Sharing the kinetic energy among the terms of the potential 0.25r + r^(3/2)

In the continuum in three dimensions, H = −∇² + V(r) (ħ = 1, mass ½), with V(r) = 0.25r + r^(3/2). Bound the lowest level E for ℓ = 0, ℓ = 4 and ℓ = 6 by splitting H into two one-term problems. Errors, in brackets, are relative to the kinetic energy.

Bounds are rounded outwards (lower ones down, upper ones up), and the scaled levels ε are rounded down. Errors come from the printed numbers.

Give each term a share x of T = −∇². The lowest level of a sum is at least the sum of the lowest levels, which by scaling are 0.25^(2/3) x^(1/3) ε for 0.25r and x^(3/7) ε for r^(3/2). Each ε is the level for coefficients of unit size. It depends on λ, where the centrifugal term is (λ² − ¼)/r². Validated node counts bound ε from below. The best shares make ⟨T⟩ equal in the pieces' own ground states. Next, λ²/r² can have its own shares y, so that a piece's kinetic part is proportional to x(−d²/dr² − 1/(4r²)) + yλ²/r², and its own λ is λ√(y/x). The best y make the pieces agree on ⟨1/r²⟩ too. Moments are uncertified, as is a piece's slack, which is its energy in the true state minus its lowest level. Errors are measured from the middle of the true level's interval.

For ℓ = 0, λ = 0.5, and the true level has 3.021770 < E < 3.021771, ⟨T⟩ ≈ 1.25 and ⟨1/r²⟩ ≈ 1.74. With ε = 2.3381 and 2.70809, equal shares give 0.736 + 2.012, or E ≥ 2.74 (23%), and ⟨T⟩ ≈ 0.491 and 1.72. Shares 0.123 and 0.877 give 0.461450 + 2.559967, or E ≥ 3.02141 (0.029%), with ⟨T⟩ ≈ 1.25 and 1.25, and ⟨1/r²⟩ ≈ 1.80 and 1.73. With both kinds of share:
term | x | y | own λ | ε | level | ⟨1/r²⟩
0.25r | 0.12 | 0.132 | 0.52440 | 2.36548 | 0.463027 | 1.74
r^(3/2) | 0.88 | 0.868 | 0.49658 | 2.7026 | 2.558519 | 1.74
This sums to E ≥ 3.02154 (0.018%), so y removes 36% of the error. The radial function exp(−½(r/b)²) has ⟨H⟩ ≈ 1.5/b² + 0.282095b + 1.27846b^(3/2). At b = 1.09 that is 1.26252 + 0.30748 + 1.45488, so E ≤ 3.0249 (0.25%). The radial function exp(−½(r/b)^1.9) has ⟨H⟩ ≈ 1.3713882/b² + 0.294275b + 1.365545b^(3/2). At b = 1.05 that is 1.243890 + 0.308989 + 1.469231, so E ≤ 3.02211 (0.027%).

For ℓ = 4, λ = 4.5, and the true level has 9.1467131 < E < 9.1467132, ⟨T⟩ ≈ 3.82 and ⟨1/r²⟩ ≈ 0.156. With ε = 5.79442 and 8.45069, equal shares give 1.825 + 6.279, or E ≥ 8.10 (27%), and ⟨T⟩ ≈ 1.22 and 5.38. Shares 0.0898 and 0.9102 give 1.029743 + 8.116698, or E ≥ 9.14644 (0.0072%), with ⟨T⟩ ≈ 3.82 and 3.82, and ⟨1/r²⟩ ≈ 0.158 and 0.156. With both kinds of share:
term | x | y | own λ | ε | level | ⟨1/r²⟩
0.25r | 0.08 | 0.0919 | 4.8231 | 6.02452 | 1.0301784 | 0.156
r^(3/2) | 0.92 | 0.9081 | 4.4708 | 8.41178 | 8.1164927 | 0.156
This sums to E ≥ 9.146671 (0.0011%), so y removes 85% of the error. The radial function r⁴ exp(−½(r/b)^1.9) has ⟨H⟩ ≈ 4.743793/b² + 0.6166b + 3.944193b^(3/2). At b = 1.11 that is 3.850169 + 0.684426 + 4.612566, so E ≤ 9.14717 (0.012%).

For ℓ = 6, λ = 6.5, and the true level has 11.8889419 < E < 11.8889420, ⟨T⟩ ≈ 4.98 and ⟨1/r²⟩ ≈ 0.103. With ε = 7.1559 and 11.0528, equal shares give 2.254 + 8.212, or E ≥ 10.46 (29%), and ⟨T⟩ ≈ 1.50 and 7.04. Shares 0.0829 and 0.9171 give 1.238252 + 10.650382, or E ≥ 11.88863 (0.0063%), with ⟨T⟩ ≈ 4.98 and 4.98, and ⟨1/r²⟩ ≈ 0.104 and 0.103. With both kinds of share:
term | x | y | own λ | ε | level | ⟨1/r²⟩
0.25r | 0.073 | 0.0843 | 6.9850 | 7.4665 | 1.2383727 | 0.103
r^(3/2) | 0.927 | 0.9157 | 6.4603 | 11.0022 | 10.6505209 | 0.103
This sums to E ≥ 11.888893 (0.00098%), so y removes 84% of the error. The radial function r⁶ exp(−½(r/b)^1.9) has ⟨H⟩ ≈ 6.371052/b² + 0.730092b + 5.057207b^(3/2). At b = 1.13 that is 4.989468 + 0.825004 + 6.074750, so E ≤ 11.88923 (0.0058%).